The ground-state spin of Cr₆Ni as a ring of 7

Sites 1…6 are Cr³⁺ (s = 3/2); site 7 is Ni²⁺ (s = 1). H = Σ J Sᵢ·Sⱼ over 7 bonds (model values, cm⁻¹):
J = 48 on 1–7, 6–7
J = 12 on 1–2, 2–3, 3–4, 4–5, 5–6
Without diagonalizing, which total spin from 0 to 10 has the least energy E(S)? M is the total Sᶻ.

Bounds are rounded outwards (lower ones down, upper ones up) unless marked “about”. Differences and the percentage come from the printed bounds.

Lieb–Mattis fails on the loop 1–2–3–4–5–6–7–1, with its 7 antiferromagnetic bonds. A best collinear state turns 2, 4, 7 down and frustrates 5–6, for an energy −279 + 2×27 = −225 and |M| = 2. Others tie with it at |M| = 1.

S(A) sums the spins on the sites A, and a ⊗ b → c gives the sizes of two spins and of their sum. In a coupled state Sᵢ acts as gᵢS(A) (projection theorem), with g = 1 at first. Joining A to B adds the energy K times the product S(A)·S(B), where K = Σ J gᵢgⱼ over the bonds between them:
  Align S(1,6) to 3: g = 1/2.
  Align S(3,5) to 3: g = 1/2.
  S(1,6) with S₇, 3 ⊗ 1 → 2: product (6 − 12 − 2)/2 = −4, K = 2×48×(1/2) = 48, energy −192; g scales by (12 − 4)/6 = 4/3 and −1/3.
  S(1,6,7) with S₂, 2 ⊗ 3/2 → 3/2: product (3.75 − 6 − 3.75)/2 = −3, K = 12×(2/3) = 8, energy −24; g scales by (6 − 3)/3.75 = 4/5 and 1/5.
  S(1,2,6,7) with S₄, 3/2 ⊗ 3/2 → 3: product (12 − 3.75 − 3.75)/2 = 2.25, K = 0, energy 0; g scales by 1/2 and 1/2.
  S(1,2,4,6,7) with S(3,5), 3 ⊗ 3 → 0: product (0 − 12 − 12)/2 = −12, K = 12×(1/10)×(1/2) + 2×12×(1/2)×(1/2) + 12×(4/15)×(1/2) = 8.2, energy −98.4.
So min E ≤ −192 − 24 − 98.4 = −314.4, with S = 0. A matrix-product state certifies E(0) ≤ −342.29. Any sector with a lower bound above that is out.

Split H − 48M into solvable pieces, whose minima add up to a lower bound. M′ is a piece's own M:
  12 S₁·S₂ − 24M′ is least at 3/2 ⊗ 3/2 → 1: 12×(−2.75) − 24×1 = −57; likewise S₅·S₆
  16 S₁·S₇ − 24M′ is least at 3/2 ⊗ 1 → 1/2: 16×(−2.5) − 24×(1/2) = −52; likewise S₆·S₇
  12 S₂·S₃ − 24M′ is least at 3/2 ⊗ 3/2 → 1: 12×(−2.75) − 24×1 = −57; likewise S₄·S₅
  12 S₃·S₄ − 24M′ is least at 3/2 ⊗ 3/2 → 1: 12×(−2.75) − 24×1 = −57
  32 S₇·S(1,6) is least at 1 ⊗ 3 → 2: 32×(−4) = −128
Bonds in several pieces get their full J: 32 + 16 = 48 on 1–7 (and bonds equivalent by symmetry). The pieces' fields total 2×24 = 48 on every site. The sum is −2×57 − 2×52 − 2×57 − 57 − 128 = −517, so at M = S, E(S) ≥ −517 + 48S. That reaches −342.29 at S ≈ 3.64, and excludes S ≥ 4.

A moment bound minimizes ⟨H⟩ requiring only ⟨O†O⟩ ≥ 0 for spin polynomials O of a given degree (at degree 3, scalars and vectors on connected sites), and that S² acts as S(S+1) in the moments used. Optimality adds two facts about a sector's lowest state: ⟨[H, Sᵢ·Sⱼ×Sₖ]⟩ = 0, and ⟨[O, [H, O]]⟩ ≥ 0 for O = Σ c Sᵢ·Sⱼ. Certified bounds on E(S) (costs are for S = 0), with a dash where one wasn't run:
S | multiplets | degree 1 (12 moments, <0.1 s) ≥ | degree 2 (135, 0.2 s) ≥ | + optimality (135, 0.3 s) ≥ | + degree 3 (360, 0.6 s) ≥ | trial ≤
0 | 90 | −447.40 | −344.83 | −344.25 | −342.65 | −342.29
1 | 244 | −445.33 | −342.73 | −342.11 | −340.34 | −339.36
2 | 330 | −430.18 | −329.58 | – | – | –
3 | 336 | −407.36 | −307.22 | – | – | –
The spins not listed are already excluded.

Degree 1 removes none; degree 2 removes S = 2 and 3; optimality removes S = 1. E(0) is enclosed to 0.36 cm⁻¹ (0.11% of 342.29). So the ground state has S = 0, and not the collinear 1 or 2. The lowest level of another spin lies between −340.34 + 342.29 = 1.95 and −339.36 + 342.65 = 3.29 cm⁻¹ higher. In H − hM, no higher spin crosses before h = 1.95 cm⁻¹, about 2.1 T at g = 2 (0.9337 cm⁻¹ per tesla).

Uncertified, symmetrized ⟨Sᵢ·Sⱼ⟩ at S = 0 in the last relaxation (trial state in brackets), for one bond of each symmetry class: −2.82 (−2.81) on 1–2, −1.94 (−1.94) on 1–7, −2.18 (−2.17) on 2–3, −3.06 (−3.06) on 3–4.